Stability against breakup of charges (+3, −2, +3, −4) of masses (∞, 3, 1, 1) in a plane

Four point charges move in a continuous plane, with H = Σ pᵢ²/2mᵢ + Σᵢ<ⱼ qᵢqⱼ/rᵢⱼ and ħ = 1. Particles 1 to 4 have charges +3, −2, +3, −4 and masses ∞, 3, 1, 1. E is the bottom of the spectrum. Labels such as 12 name groups of particles. Is there a bound state, and by how much?

All bounds are rounded outwards (lower ones down, upper ones up). Percentages come from the printed numbers and, except the first trial function's, are rounded down.

By the HVZ theorem the continuum starts at the lowest breakup into two fragments. A trial energy proves binding only against lower bounds on those. A fragment with no attraction counts as 0, and a pair with attraction −g/r and ν = 1/mᵢ + 1/mⱼ has −2g²/ν. Triples are bounded below by a verified local energy (Barta) or by their pairs. Upper bounds come from Gaussians or from their own breakups. Rounded outwards:
12: g = 6, ν = 1/3, energy −216
14: g = 12, ν = 1, energy −288
23: g = 6, ν = 4/3, energy −54
34: g = 12, ν = 2, energy −144
123: [−216.38, −216.00], not shown to be below its pair 12
124: [−296.90, −288.00], not shown to be below its pair 14
134: [−314.12, −312.52], at least 8.5% below its pair 14
234: [−144.23, −144.00], not shown to be below its pair 34

The breakups are:
fragments | their charges | energy
12 + 34 | +1, −1 | −360
14 + 23 | −1, +1 | −342
134 + 2 | +2, −2 | [−314.12, −312.52]
124 + 3 | −3, +3 | [−296.90, −288.00]
123 + 4 | +4, −4 | [−216.38, −216.00]
234 + 1 | −3, +3 | [−144.23, −144.00]
13 + 24 | +6, −6 | 0
The lowest is 12 + 34. If the lowest breakup has oppositely charged fragments, their 1/r tail binds them. Here every breakup is of that type. So the system is bound whatever a trial function gives.

A first trial function is exp(−Σ aᵢⱼrᵢⱼ²), with a₁₂ = 510, a₁₄ = 3.7, a₂₃ = 2.0, a₃₄ = 55 and the rest zero. Its kinetic energy is Σaν ≈ (510 × 1/3 + 3.7 × 1 + 2.0 × 4/3 + 55 × 2) ≈ 286. Each ⟨1/r⟩ is √(2π/Ω), where Ω is the pair's resistance in a network of conductances aᵢⱼ: Ω₁₂ = 0.001956, Ω₁₃ = 0.1832, Ω₁₄ = 0.1779, Ω₂₃ = 0.1837, Ω₂₄ = 0.1785, Ω₃₄ = 0.01776. The potential energy is −6 × 56.68 + 9 × 5.856 − 12 × 5.943 − 6 × 5.848 + 8 × 5.933 − 12 × 18.81 ≈ −572. The total, about −286, is 21% short of −360.00.

Sums of such Gaussians, with every aᵢⱼ locally optimized as a random search adds terms, under a growing cap on their widths, give in ball arithmetic the upper bounds U. Margins are relative, and rounded down.
Gaussians | U | margin below −360.00 | seconds
1 | −286 | −20.6% | 0.06
3 | −344 | −4.45% | 0.1
8 | −385 | 6.94% | 0.4
20 | −401.72 | 11.5% | 1.2
60 | −406.18 | 12.8% | 3.6
200 | −406.70 | 12.9% | 15

U first passes −360.00 with eight Gaussians. The system is bound, by at least 46.7. A separate splitting of H into triples gives E ≥ −460.6, so the binding energy is at most 101.

In the last trial state (⟨1/r⟩ is rounded so as to raise the energy, and ⟨r⟩ is uncertified):
pairs | qᵢqⱼ | ⟨1/r⟩ | ⟨r⟩ | ⟨r⟩ of the pair alone
12 | −6 | 57.386 | 0.0391 | 0.0278
13 | +9 | 15.572 | 0.100 | –
14 | −12 | 34.014 | 0.0649 | 0.0417
23 | −6 | 16.938 | 0.103 | 0.111
24 | +8 | 19.983 | 0.0828 | –
34 | −12 | 21.608 | 0.0902 | 0.0833